Magnetization curves of an Ising model on the fcc lattice, with J₁ and J₃

The infinite fcc lattice consists of the integer points (x, y, z) with x + y + z even, with metric R² = x² + y² + z². Each site has a spin σ = ±1, and H = Σ J σᵢσⱼ, counting each pair once, with couplings labelled by symmetry class.

class | R² | example | pairs per site
1 | 2 | (0,0,0) to (1,1,0) | 6
3 | 6 | (0,0,0) to (2,1,1) | 12

Bound the least energy per site E₀ at each magnetization M from 0 to 1, for (J₁, J₃) = (5, 2), (3, 2), (12, −1) and (−6, 5).

With spatial averages M = ⟨σ⟩ and C = ⟨σᵢσⱼ⟩, the energy per site is E = 6J₁C₁ + 12J₃C₃. An inequality that holds in every state of a small cluster can be averaged over all the cluster's symmetry images. That makes it a linear constraint on these moments in any configuration, periodic or not. Below, a, b, c, … are the values on a cluster's sites, in order, and brackets give the classes of their pairs. Coexisting domains of two structures attain the chord between their points (M, E). Kanamori's method proves a chord to be E₀ by writing E minus the chord as a sum of nonnegative terms.

For (5, 2), E = 30C₁ + 24C₃. A search of periodic cells suggests these structures, with moments (M, C₁, C₃):
I: σ = −1 only where y ≡ 0 mod 2 (2-site cell, L1₀ order); (0, −1/3, −1/3); E = −18
II: σ = −1 only at (0,0,0), with periods (2,0,0), (0,2,0), (0,0,2) (4-site cell, L1₂ order); (1/2, 0, 0); E = 0
III: σ = +1 everywhere; (1, 1, 1); E = 54

On the regular tetrahedron a (0,0,0), b (1,1,0), c (1,0,1), d (0,1,1) [all pairs in class 1], ⟨(a+b+c+d−1)²⟩ = 5 − 8M + 12C₁ ≥ 1, as the sum is odd, so L₁ = 1 − 2M + 3C₁ ≥ 0.
On the tetrahedron a (0,−1,−1), b (2,0,0), c (1,1,0), d (1,0,1) [bc, bd, cd in class 1; ab, ac, ad in 3], ⟨(a+b+c+d−1)²⟩ = 5 − 8M + 6C₁ + 6C₃ ≥ 1, so L₂ = 2 − 4M + 3C₁ + 3C₃ ≥ 0.
Chord I–II is exact, as E − (36M − 18) = 2L₁ + 8L₂ ≥ 0.
On (0,0,0), (2,1,1) [in class 3], L₃ = ⟨(1−a)(1−b)⟩ = 1 − 2M + C₃ ≥ 0.
On (0,0,0), (1,1,0) [in class 1], L₄ = ⟨(1−a)(1−b)⟩ = 1 − 2M + C₁ ≥ 0.
Chord II–III is exact, as E − (108M − 54) = 24L₃ + 30L₄ ≥ 0.

So in a field, with energy E − hM, M = 0 for 0 < h < 36, M = 1/2 for 36 < h < 108 and M = 1 for h > 108. A linear program at fixed M also bounds E₀, starting from the range that the one-site moment leaves each term alone (Fréchet's inequalities). The table gives its bound at the M of I and II as larger clusters are admitted, and the worst gap there, relative to the 18 by which I beats a random arrangement with the same M, which has E = 0.

M | 0 | 1/2 | gap
each term alone (Fréchet) | −54 | 0 | 200%
plus L on ≤ 4 sites | −18 | 0 | 0

For (3, 2), E = 18C₁ + 24C₃. The candidates are:
I: M = 0, E = −14
IV: σ = −1 only where z ≡ 0 mod 3 (3-site cell); (1/3, 1/9, −1/3); E = −6
II: M = 1/2, E = 0
III: M = 1, E = 42

On (1,2,−1), (0,0,0), (2,1,1) [all pairs in class 3], (a+b+c)² ≥ 1 gives L₅ = 1 + 3C₃ ≥ 0.
Chord I–IV is exact, as E − (24M − 14) = 6L₂ + 2L₅ ≥ 0.
Chord IV–II is exact, as E − (36M − 18) = 6L₂ + 6L₃ ≥ 0.
Chord II–III is exact, as E − (84M − 42) = 24L₃ + 18L₄ ≥ 0.
So M = 0 for 0 < h < 24, M = 1/3 for 24 < h < 36, M = 1/2 for 36 < h < 84 and M = 1 for h > 84. At M = 0 the linear program's bound, with Fréchet's inequalities always kept, drops from −14 to −18 without L₅. No other single L matters there.

For (12, −1), E = 72C₁ − 12C₃. The candidates are:
V: σ = −1 only where 2x + z ≡ 0, 1 mod 4 (4-site cell, chalcopyrite-like order); (0, −1/3, 1/3); E = −28
VI: σ = −1 only where 2x + z ≡ 0 mod 4 (4-site cell, D0₂₂ order); (1/2, 0, 1/3); E = −4
III: M = 1, E = 60

On the sites of L₂, ⟨(b+c+d−a−1)²⟩ = 5 − 4M + 6C₁ − 6C₃ ≥ 1, so L₆ = 2 − 2M + 3C₁ − 3C₃ ≥ 0.
Chord V–VI is exact, as E − (48M − 28) = 20L₁ + 4L₆ ≥ 0.
Chord VI–III is exact, as E − (128M − 68) = 60L₄ + 4L₆ ≥ 0.
So M = 0 for 0 < h < 48, M = 1/2 for 48 < h < 128 and M = 1 for h > 128. At M = 0 the linear program's bound drops from −28 to −48 without L₁ and −36 without L₆. No other single L matters there.

For (−6, 5), E = −36C₁ + 60C₃. The candidates are:
VII: σ = −1 only where z ≡ 0, 1 mod 4 (4-site cell); (0, 1/3, −1/3); E = −32
IV: M = 1/3, E = −24
III: M = 1, E = 24

On the centred triangle a (0,1,−1), b (−1,−1,0), c (0,0,0), d (1,0,1) [ac, bc, cd in 1; ab, ad, bd in 3], ⟨(a+b−c+d−1)²⟩ = 5 − 4M − 6C₁ + 6C₃ ≥ 1, so L₇ = 2 − 2M − 3C₁ + 3C₃ ≥ 0.
Chord VII–IV is exact, as E − (24M − 32) = 8L₅ + 12L₇ ≥ 0.
Chord IV–III is exact, as E − (72M − 48) = 24L₃ + 12L₇ ≥ 0.
So M = 0 for 0 < h < 24, M = 1/3 for 24 < h < 72 and M = 1 for h > 72. At M = 0 the linear program's bound drops from −32 to −40 without L₅ and −56 without L₇. No other single L matters there.

The searches whose results were kept took 0.02 s, with candidate clusters and inequalities already listed.